A nuclear rotor with a frozen quasiparticle at spin 61/2: bounds from sums of squares

A rigid core with rotational constants a_k = 2, 3, 5 carries a fixed angular momentum j = (0, 0, 9/2). Its energy is Σ a_k (S_k − j_k)², less the constant 101.25. On the 62 states of S = 61/2, with [S_x, S_y] = iS_z,
H = 2 S_x² + 3 S_y² + 5 S_z² − 45 S_z.
Bound the lowest eigenvalue E.

Bounds are rounded outwards (lower ones down, upper ones up). Gaps and percentages come from the printed numbers, unless stated otherwise.

A coherent state along the unit vector n has ⟨S_x²⟩ = 915 n_x² + 15.25, so ⟨H⟩ = 1830 n_x² + 2745 n_y² + 4575 n_z² − 1372.5 n_z + 152.5. At n = (√0.9375, 0, 0.25), E ≤ 1810.94. At the unrounded minimum the curvatures of ⟨H⟩/S are 60.000 and 168.75, so harmonic fluctuations would lower its 1810.937 by (√168.75 − √60.000)²/4, to 1804.061 (uncertified). With m the projection on the unrounded best n, the states m = 59/2 and 57/2 lie 114 and 225 above m = 61/2, and |⟨61/2|H|57/2⟩| ≈ 38.8. Mixing m ≥ 57/2 gives E ≤ 1804.440, m ≥ 53/2 gives E ≤ 1803.870, m ≥ 45/2 gives E ≤ 1803.813 and m ≥ 29/2 gives E ≤ 1803.812.

Berezin–Lieb. H is an integral over coherent-state projectors, which resolve the identity, of a function found by S_x → 31.5 n_x and S_x² → 31.5·32 n_x² − 15.75. So E is at least that function's minimum on the sphere. The function is 2016 n_x² + 3024 n_y² + 5040 n_z² − 1417.5 n_z − 157.5. Adding −2016 (n² − 1) and completing squares, E ≥ −157.5 + 2016 − 708.75²/3024 ≥ 1692.38.

Real squares. Adding −2 times the Casimir S_x² + S_y² + S_z² = 960.75 gives H − 1921.5 = S_y² + 3 S_z² − 45 S_z. Completing each square, E ≥ 1921.5 − 22.5²/3 ≥ 1752.75. Equality would need the sharp values S_y = 0 and S_z = 7.5, against ΔS_x ΔS_y ≥ |⟨S_z⟩|/2 = 3.75. Complex squares A†A, with A linear in the spin, could also use the commutators, but here the best of them give only 1752.76.

Diagonalization gives E ≤ 1803.81195, which is about 7.13 below the best coherent state's 1810.937. Gaps are shares of that 7.13. The harmonic estimate is too high by 3.5%. The best sums of squares of polynomials of degree d in the spin give these bounds, beside the (uncertified) moments of their dual solutions. Each row has its own certificate, which isn't printed.
d | operators | E ≥ | gap | ⟨S_x²⟩ | ⟨S_y²⟩ | ⟨S_z²⟩ | ⟨S_z⟩ | time
1 | 4 | 1752.76554 | 716% | 904.50 | 0.02 | 56.24 | 7.50 | 20 ms
2 | 9 | 1803.60314 | 2.9% | 869.07 | 26.14 | 65.54 | 7.57 | 40 ms
3 | 16 | 1803.81180 | 0.0021% | 869.19 | 25.78 | 65.78 | 7.57 | 0.2 s
exact | – | 1803.81194 | – | 869.19 | 25.77 | 65.78 | 7.57 | –

For other spins, with the linear terms multiplied by S/30.5, the energy, that scale and each method's gap are below. The row S = 61/2 uses the figures above, and the others unrounded ones.
S | E ≤ | scale | Berezin–Lieb | real squares | d = 1 | d = 2
15/2 | 129.73 | 1.85 | 1564% | 673% | 673% | 12%
15 | 464.22 | 3.56 | 1568% | 703% | 703% | 6.1%
61/2 | 1803.82 | 7.13 | 1563% | 716% | 716% | 2.9%
61 | 6991.27 | 14.2 | 1561% | 723% | 723% | 1.4%